A Lovász matrix for six Pauli strings on five qubits

Each site has a spin ½ with Pauli matrices X, Y, Z, and a string is a product of these. Enclose the lowest eigenvalue E₀ of
  (a) H = 2X₁X₄ − X₁X₅ + 2X₂Z₅ − Z₄Z₅ + 3Y₂Z₃Z₄ + 3X₂Z₃Z₅
  (b) H = −3X₁X₄ − 2X₁X₅ + X₂Z₅ + 2Z₄Z₅ − 2Y₂Z₃Z₄ − 4X₂Z₃Z₅

Bounds are rounded outwards (lower ones down, upper ones up). Percentages come from the rounded numbers as printed.

(a) These terms anticommute:
  X₁X₄ with Z₄Z₅, Y₂Z₃Z₄
  X₁X₅ with X₂Z₅, Z₄Z₅, X₂Z₃Z₅
  X₂Z₅ with Y₂Z₃Z₄
  Y₂Z₃Z₄ with X₂Z₃Z₅
On any set of mutually anticommuting strings P, Σ⟨P⟩² ≤ 1, because the operator Σ⟨P⟩P has the mean Σ⟨P⟩² and squares to that same number. These inequalities can be added with weights. The weighted sets
  1 × {X₁X₄, Y₂Z₃Z₄}
  3 × {X₁X₅, X₂Z₅}
  1 × {X₂Z₅, Y₂Z₃Z₄}
  6 × {Y₂Z₃Z₄, X₂Z₃Z₅}
  3 × {X₁X₄, Z₄Z₅}
add up to 4⟨X₁X₄⟩² + 3⟨X₁X₅⟩² + 4⟨X₂Z₅⟩² + 3⟨Z₄Z₅⟩² + 8⟨Y₂Z₃Z₄⟩² + 6⟨X₂Z₃Z₅⟩² ≤ 14. By Cauchy–Schwarz, with each squared coupling divided by its coefficient in that sum,
  ⟨H⟩² ≤ 14·(4/4 + 1/3 + 4/4 + 1/3 + 9/8 + 9/6) = 889/12,
so E₀ ≥ −8.6072.

The strings X₁X₄, Z₄Z₅, X₁X₅, X₂Z₅, Y₂Z₃Z₄ form an odd cycle in which only neighbours anticommute, so such sets need not be optimal. Write H = Σ hₖPₖ, in the order of H's terms. For a real symmetric N ⪰ 0, the operator Σ NₖₗPₖPₗ is a sum of squares, and the entries of anticommuting pairs drop out of it. With Nₖₗ = −4hₖhₗ for commuting pairs, take N =
  [38, 8, −16, −17, −3, −24]
  [8, 12, −2, 5, 12, −4]
  [−16, −2, 41, 8, 2, −24]
  [−17, 5, 8, 15, 12, 12]
  [−3, 12, 2, 12, 16, 4]
  [−24, −4, −24, 12, 4, 50]
It is positive semidefinite, since
  xᵀNx = (1/12)(8x₁ + 12x₂ − 2x₃ + 5x₄ + 12x₅ − 4x₆)² + (1/4)(−11x₁ + 4x₃ + 7x₄ + 4x₅ + 8x₆)² + (1/96)(−13x₁ + 22x₃ + 8x₄ − 4x₆)² + (1/672)(21x₁ − 22x₃ + 4x₆)² + (2/7161)(−332x₃ + 341x₆)² + (41/341)x₃².
All cross terms cancel in 4H² + Σ NₖₗPₖPₗ = 4·28 + 172. So H² ≤ 71 and E₀ ≥ −√71 ≥ −8.4262.

For an upper bound, take these blocks side by side (unnormalized, with Z = 1 on ↑):
  |↑↑⟩ − 7|↑↓⟩ − |↓↑⟩ + 7|↓↓⟩ on sites 1 and 5, with ⟨X₁⟩ = −1, ⟨Z₅⟩ = −24/25, ⟨X₁X₅⟩ = 7/25
  (3 + i)|↑↑↑⟩ + 6|↑↑↓⟩ + 3|↓↑↑⟩ + (5 + 3i)|↓↑↓⟩ on sites 2, 3 and 4, with ⟨X₂⟩ = ⟨X₂Z₃⟩ = 78/89, ⟨X₄⟩ = 66/89, ⟨Z₄⟩ = −51/89, ⟨Y₂Z₃Z₄⟩ = −42/89
A term's mean is the product of its parts' means in the blocks. This gives ⟨H⟩ = 2·(−1)·(66/89) − 7/25 + 2·(78/89)·(−24/25) − (−51/89)·(−24/25) + 3·(−42/89) + 3·(78/89)·(−24/25) ≤ −7.9357.

Hence −8.4262 ≤ E₀ ≤ −7.9357, a gap of 6.2% of the trial energy's depth below the spectrum's mean (at 0). Numerically (uncertified) E₀ ≈ −8.0155, so the lower bound has 84% of the slack.

(b) The weighted sets
  1 × {X₁X₄, Y₂Z₃Z₄}
  3 × {X₁X₅, X₂Z₅}
  7 × {Y₂Z₃Z₄, X₂Z₃Z₅}
  5 × {X₁X₅, X₂Z₃Z₅}
  8 × {X₁X₄, Z₄Z₅}
add up to 9⟨X₁X₄⟩² + 8⟨X₁X₅⟩² + 3⟨X₂Z₅⟩² + 8⟨Z₄Z₅⟩² + 8⟨Y₂Z₃Z₄⟩² + 12⟨X₂Z₃Z₅⟩² ≤ 24. By Cauchy–Schwarz,
  ⟨H⟩² ≤ 24·(9/9 + 4/8 + 1/3 + 4/8 + 4/8 + 16/12) = 100,
so E₀ ≥ −10.

With Nₖₗ = −2hₖhₗ for commuting pairs, take N =
  [28, −12, 6, −16, 0, −24]
  [−12, 11, −2, 1, −8, 8]
  [6, −2, 15, −4, −1, 8]
  [−16, 1, −4, 15, 8, 16]
  [0, −8, −1, 8, 11, 3]
  [−24, 8, 8, 16, 3, 35]
It is positive semidefinite, since
  xᵀNx = (1/11)(−8x₂ − x₃ + 8x₄ + 11x₅ + 3x₆)² + (1/7)(14x₁ − 6x₂ + 3x₃ − 8x₄ − 12x₆)² + (1/231)(3x₂ − 12x₃ − 3x₄ − 8x₆)² + 13(x₃ + x₆)² + (1/3)x₆².
All cross terms cancel in 2H² + Σ NₖₗPₖPₗ = 2·38 + 115. So H² ≤ 191/2 and E₀ ≥ −√382/2 ≥ −9.7725.

For an upper bound, start from the uniform mixture with X₁X₄ = X₂Z₃Z₅ = 1, X₂Z₅ = −1. With c = cos θ and s = sin θ, U = exp(iθG/2) has U†PU = cP + i·sPG if P anticommutes with G. Apply U in turn for
  G = X₁Y₄Z₅, c₁ = 4/5, s₁ = −3/5
  G = X₁X₂Y₅, c₂ = 24/25, s₂ = 7/25
  G = Z₂Z₃Z₄Z₅, c₃ = 24/25, s₃ = 7/25
Only products of the fixed strings have nonzero means in the starting state, so ⟨X₁X₄⟩ = c₁c₃ = 96/125, ⟨X₁X₅⟩ = s₂c₃ = 168/625, ⟨X₂Z₅⟩ = −c₂c₃ = −576/625, ⟨Z₄Z₅⟩ = s₁c₂ = −72/125, ⟨Y₂Z₃Z₄⟩ = c₂s₃ = 168/625, ⟨X₂Z₃Z₅⟩ = c₂c₃ = 576/625. This gives ⟨H⟩ = −3·(96/125) − 2·(168/625) − 576/625 + 2·(−72/125) − 2·(168/625) − 4·(576/625) = −9.1392.

Hence −9.7725 ≤ E₀ ≤ −9.1392, a gap of 6.9% of the trial energy's depth below the spectrum's mean (at 0). Numerically E₀ ≈ −9.2546, so the lower bound has 82% of the slack.